Slowest relaxation of a stirred mixture of 4 species

N particles react by
2A ⇌ B + C, k = 1 forward, 1 back
2A ⇌ B + D, k = 2 forward, 1 back
A + C ⇌ B + C, k = 1 forward, 1 back
A + C ⇌ 2D, k = 4 forward, 1 back
A + D ⇌ B + C, k = 1 forward, 2 back
2B ⇌ B + D, k = 2 forward, 1 back
2C ⇌ C + D, k = 2 forward, 1 back
at rates k·nn′/N, or k·n(n − 1)/N for like reactants. Bound the master equation's least nonzero decay rate Δ, over all compositions, as N → ∞.

All bounds are rounded outwards (lower ones down, upper ones up). The percentage width comes from the printed bounds.

Write dp/dt = −Hp/N. Detailed balance holds at A:B:C:D = 1:1:1:2, so H is similar to a sum of positive terms hᵢⱼ, one for each pair of particles. Two particles: H = [[6,0,0,0,−1,−1,0], [0,5,0,0,−1,0,−2], [0,0,1,0,−2,0,0], [0,0,0,4,0,−1,0], [−2,−1,−1,0,4,0,0], [−4,0,0,−4,0,2,0], [0,−4,0,0,0,0,2]] on AA,AC,AD,BB,BC,BD,DD; H = [[4,−1], [−4,1]] on CC,CD; and H = 0 on any other pair. So a pair term has norm at most 7.659.

Upper bounds. The fractions obey a′ = −6a² − 5ac − ad + 5bc + 2bd + d², b′ = 3a² + ac + ad − 2b² − 4bc, c′ = a² − 4ac + ad − 3bc − 2c² + cd + d², d′ = 2a² + 8ac − ad + 2b² + 2bc − 2bd + 2c² − cd − 2d². Near an equilibrium, linear observables are eigenfunctions up to an error of order 1/√N, so each nonzero eigenvalue x of the linearized dynamics is at least Δ. Its matrix is minus the Jacobian. For example, by composition A:B:C:D,
1:1:1:2 has [[19,−9,0,−5], [−9,8,3,−1], [0,3,9,−6], [−10,−2,−12,12]]/5, x(25x³ − 240x² + 613x − 234) = 0, so Δ ≤ 0.4610.

Lower bounds. H² sums products of pair terms that coincide (≥ 0), share one particle (T) or are disjoint (R ≥ 0). If T + tR ≥ κH for n particles and some fixed t, averaging over the n-subsets of N particles gives T + tR(n − 3)/(N − 3) ≥ κH(N − 2)/(n − 2). For large N the left side is at most H², so Δ ≥ κ/(n − 2).

Lower bounds on Δ as n grows. Knabe's version uses only the n-particle gap ε and the pair term's norm, and the other columns are κ/(n − 2):
n | largest matrix | gap ε of H ≥ | Knabe (ε − 7.659)/(n − 2) | t = 0 | t = 1 | t = 100 | seconds
3 | 20 | 0.3459 | none | fails (≈ −3.3) | fails (≈ −3.3) | fails (≈ −3.3) | 0.02
4 | 35 | 0.6988 | none | fails (≈ −1.5) | fails (≈ −1.3) | fails (≈ −0.31) | 0.03
5 | 56 | 1.089 | none | fails (≈ −1.1) | fails (≈ −0.83) | 0.314 | 0.03
7 | 120 | 1.921 | none | fails (≈ −0.60) | fails (≈ −0.38) | 0.406 | 0.07
10 | 286 | 3.226 | none | fails (≈ −0.29) | fails (≈ −0.098) | 0.434 | 0.4

So 0.434 ≤ Δ ≤ 0.4610, a width of 5.9% of the upper bound. A worst state (uncertified) at n = 10, t = 100 has mean composition 19:22:22:37%, against 20:20:20:40% for the best equilibrium above.